Stretching zero-point energy of S₃

Consider the 2 bonds of S₃, leaving out all other motion: 1 and 2 are S–S (1.923 Å, a = 1.77 Å⁻¹). With Δrᵢ a bond's extension and aᵢ its Morse parameter, let xᵢ = aᵢΔrᵢ ∈ ℝ, pᵢ = −i∂/∂xᵢ and yᵢ = 1 − exp(−xᵢ). Wilson's kinetic matrix and B3LYP/def2-TZVPP force constants, rounded and without couplings under 0.4%, give symmetric matrices g and f. In cm⁻¹, H = p·gp + y·fy, with

p·gp = 3.3(p₁² + p₂²) − 1.6p₁p₂,
y·fy = 31800(y₁² + y₂²) + 5800y₁y₂.

Bound its lowest eigenvalue E. All claims are about this model, not about experiment.

Bounds, including any figure marked "at least" or "at most", are rounded outwards (lower ones down, upper ones up); within lower bounds, ε and d·η/2 are rounded up, and the bonds' energies down, while the full N is shrunk slightly. The percentages below come from the printed numbers.

Uncoupled, each bond would be a Morse oscillator with energy √(gᵢᵢfᵢᵢ) − gᵢᵢ/4, in all 2·323.119 = 646.238. Since |2gᵢⱼpᵢpⱼ| ≤ ε(gᵢᵢpᵢ² + gⱼⱼpⱼ²) for ε = |gᵢⱼ|/√(gᵢᵢgⱼⱼ), and likewise for f, paying for the cross terms leaves the shares (0.757, 0.757) of the gᵢᵢ and (0.908, 0.908) of the fᵢᵢ. So E ≥ 2·267.94 = 535.88, and with one quantum in bond 1 the next level is at least 1068.03.

Completing a square with any vector field F(x) gives p·gp ≥ div F − F·g⁻¹F. Take F = N(y − η) for a matrix N with diagonal d, so that div F = Σdᵢ(1 − yᵢ), and put η = f⁻¹d/2. What remains is a quadratic form, and

E ≥ tr N − d·η/2 whenever f − Nᵀg⁻¹N ⪰ 0.

For N = diag(294.5, 294.5) that matrix has the pivots 3880, 15.8, and E ≥ 589 − 1.25. The choice N = √(gf) makes the matrix vanish. Its trace is half the sum of the harmonic frequencies 589.1, 688.4, which before their rounding is at least 638.757. It has d = (319.38, 319.38) and η = (0.00460, 0.00460), whose unrounded values give d·η/2 ≤ 1.470. A rounded version that passes the test exactly is N = [319.37, −24.84; −24.84, 319.37], which gives 637.270.

From above, take the product of exp(−bᵢ(1 − mᵢ)xᵢ + bᵢyᵢ), with b = (98.16, 98.16) and means ⟨y⟩ = m = (0.00467, 0.00467). Its energy is 322.42 (kinetic) + 322.45 (variances) + 1.51 (m·fm). Ritz's method multiplies it by polynomials in y. Each distance below is to the best opposite bound, 637.30451 or 637.30536, relative to the anharmonic correction 1.470.

method | bound | distance | time
N diagonal | ≥ 587.75 | 3370% | 20 ms
N full (4 entries) | ≥ 637.287 | 1.2% | 1 ms
degree 0 (1 function) | ≤ 646.4 | 619% | 10 ms
degree 2 (6 functions) | ≤ 637.47 | 11% | 10 ms
degree 4 (15 functions) | ≤ 637.3091 | 0.31% | 10 ms
degree 6 (28 functions) | ≤ 637.30536 | 0.058% | 20 ms

Temple's inequality, with the variance 0.3600 at degree 6 and the next level's bound 1068.03, gives E ≥ 637.30451. That beats the full N. So 637.30451 ≤ E ≤ 637.30536 for S₃, and the uncoupled value is too high by at least 8.9.

Relative to the diagonal, bonds 1 and 2 are coupled by −0.242 in g and 0.091 in f, and their y's have correlation −0.167 in the Ritz state. Ignoring it costs at most 50 from below (N diagonal) and at most 9.1 from above (a product).

Gaps and ratios use the printed bounds unless stated. Intermediate decimals and uncertified values are each rounded from full precision. The final lower bound is from Temple's inequality. The rounded N that is printed proves less.